The 4fπ level of NaLi¹³⁺ at R = 1 bohr

An electron in ℝ³ has H = −½Δ − 11/r_A − 3/r_B in atomic units, with A and B fixed 1 apart. In ξ = r_A+r_B and η = r_B−r_A, 4fπ has axial angular momentum m = 1, no node in ξ and 2 nodes in η. We enclose the 4fπ eigenvalue E.

Bounds are rounded outwards (lower ones down, upper ones up). Gaps and percentages come from the printed numbers, unless stated otherwise.

At R = 0 the level is the 4f state of charge 14, at −49/8. 2pπ, 3dπ and 4fπ never cross, so at large R they end at −121/8 (n = 2 on A), −121/18 (n = 3 on A) and −121/32 (n = 4 on A), 4fπ with parabolic numbers n₁ = 0, n₂ = 2.

With E = −2p², 2r_Ar_B(H−E) splits into
X = −∂(ξ²−1)∂ + 1/(ξ²−1) + p²(ξ²−1) − 14ξ on ξ > 1 and Y = −∂(1−η²)∂ + 1/(1−η²) + p²(1−η²) − 8η on |η| < 1.
Let α be X's lowest eigenvalue, and β Y's third. Both grow with p, and they cancel at the p of 4fπ. So any p and λ with α ≥ λ ≥ −β prove E ≥ −2p², and the reverse inequalities prove the reverse.

For a lower bound take p = 1.805 and λ = −14.25, and put ν = 14/2p = 1400/361 and x = 3.61(ξ−1). Expand in Laguerre functions, f = √x e^(−x/2) Σ cₖLₖ⁽¹⁾(x), whose squared norms go as the binomials C(k+1,1). X is the diagonal 7.22(k+1) − ν(ν−1) − 14, plus D†D with D = x d/dx + x/2 − 1039/361, minus 1.805/(x+7.22). D†D is a sum of squares that link neighbouring k. The last term is −1/4 plus more squares, since f²x/(x+7.22) is the minimum of (f−d)² + xd²/7.22 over a second series d with coefficients dₖ. Dropping the squares that reach k ≥ 3 can only lower X + 14.25. It leaves a diagonal tail ≥ 17.7 and this form, exact in the proof and rounded here:
−3.942c₀² + 6.557c₁² + 31.49c₂² + (2.378c₀ + 2c₁)² + 2(1.378c₁ + 3c₂)² + 0.25(c₀ − d₀)² + 0.5(c₁ − d₁)² + 0.75(c₂ − d₂)² + 0.06925(d₀ − d₁)² + 0.2078(d₁ − d₂)².
Gaussian elimination, here and below on the exact form, gives the pivots 0.319 (d₀), 1.77 (c₀), 0.760 (d₁), 1.90 (c₁), 0.896 (d₂), 14.0 (c₂). Each negative one counts an eigenvalue under λ, and with no negative pivot, α ≥ −14.25.

On series Σ (2l+1)uₗPₗ⁽¹⁾(η) of associated Legendre functions, Y − 14.25 has the form Σ C(l+1,2)[(2l+1)(l²+l−22.25)uₗ² + 8(l+2)(uₗ−uₗ₊₁)² + 3.258025(l+2)(l+3)(uₗ−uₗ₊₂)²/(2l+3)]. Dropping the squares that reach l ≥ 7 leaves a tail ≥ 33.75 and this symmetric 6×6 band matrix:
l | diagonal | to l+1 | to l+2 | pivot
1 | −28.93 | −24 | −7.819 | −28.9
2 | −95.82 | −96 | −27.93 | −75.9
3 | −21.52 | −240 | −65.16 | 86.1
4 | 669.8 | −480 | −124.4 | 182
5 | 2664 | −840 | – | 392
6 | 6356 | – | – | 2125
With 2 negative pivots, β ≥ 14.25 and E ≥ −2(1.805)² ≥ −6.52.

For an upper bound keep every square, but set the coefficients with k ≥ 3 or l ≥ 7 to zero, which can only raise α and β. At p = 1.79, λ = −14.3 and ν = 700/179, X + 14.3 gives
−4.172c₀² + 5.975c₁² + 30.44c₂² + (2.411c₀ + 2c₁)² + 2(1.411c₁ + 3c₂)² + 3(0.4106c₂)² + 0.25(c₀ − d₀)² + 0.5(c₁ − d₁)² + 0.75(c₂ − d₂)² + 0.06983(d₀ − d₁)² + 0.2095(d₁ − d₂)² + 0.4190d₂²,
which is about −5.1 at (d₀, c₀, d₁, c₁, d₂, c₂) = (6, 10, −2, −4, 0, 1), so α < −14.3. Y − 14.3 gives Σ C(l+1,2)[(2l+1)(l²+l−22.3)uₗ² + 8(l+2)(uₗ−uₗ₊₁)² + 3.2041(l+2)(l+3)(uₗ−uₗ₊₂)²/(2l+3)]:
l | diagonal | to l+1 | to l+2 | pivot
1 | −29.21 | −24 | −7.690 | −29.2
2 | −97.04 | −96 | −27.46 | −77.3
3 | −24.83 | −240 | −64.08 | 81.2
4 | 662.8 | −480 | −122.3 | 139
5 | 2862 | −840 | – | −172
6 | 8007 | – | – | 19421
With 3 negative pivots, β < 14.3 and E < −6.40.

Keeping N Laguerre and L Legendre terms, and tuning p, gives these bounds on E. The spreads are the distances between the two bounds on α, and on β, at the true p.
N | L | α spread | β spread | lower | upper | gap/(−E) | time
0 | 0 | – | – | −20.6 | none | – | 6 ms
2 | 4 | 0.4 | 2 | −7.48 | −6.27 | 19% | 8 ms
3 | 6 | 0.001 | 0.03 | −6.482 | −6.467 | 0.23% | 8 ms
3 | 8 | 0.001 | 3×10⁻⁵ | −6.46819 | −6.46750 | 0.011% | 7 ms
4 | 8 | 7×10⁻⁶ | 3×10⁻⁵ | −6.467781 | −6.467762 | 0.00029% | 7 ms
5 | 10 | 2×10⁻⁷ | 9×10⁻⁹ | −6.467763744 | −6.467763660 | 1.3×10⁻⁶% | 9 ms
The first row, with no squares, solves 4p + 7/p − 49/p² = 10.25. With long cuts but one whole group of squares omitted, the bound is −13.0 without 8(1−η) (101% too low), −8.13 without D†D (26% too low), −7.62 without p²(1−η²) (18% too low) and −6.506 without the differences of the dₖ (0.59% too low).

Uncertified, the eigenfunctions of X and Y for 4fπ have ⟨ξ⟩ = 2.060, ⟨ξ²⟩ = 4.651, ⟨η⟩ = −0.130 and ⟨η²⟩ = 0.446. So ⟨1/r_A⟩ = 2(2.060 − 0.130)/(4.651 − 0.446) = 0.918, ⟨1/r_B⟩ = 2(2.060 + 0.130)/(4.651 − 0.446) = 1.04. Their unrounded values give ⟨−½Δ⟩ = 6.75 and, by the virial theorem, dE/dR = −0.29.

Changing the number of ξ nodes from 0, cuts that reach a gap of 0.01% before rounding give:
level | ξ, η nodes | p | N | L | E
4fπ | 0, 2 | 1.8 | 4 | 7 | [−6.4684, −6.4677]
5fπ | 1, 2 | 1.4 | 5 | 7 | [−4.0686, −4.0684]
6fπ | 2, 2 | 1.2 | 6 | 7 | [−2.8006, −2.8005]
7fπ | 3, 2 | 1.0 | 10 | 7 | [−2.0466, −2.0465]
8fπ | 4, 2 | 0.88 | 15 | 7 | [−1.5614, −1.5612]
Written as −196/(2(n−δ)²), their midpoints have the quantum defects δ ≈ 0.108, 0.092, 0.085, 0.080 and 0.077.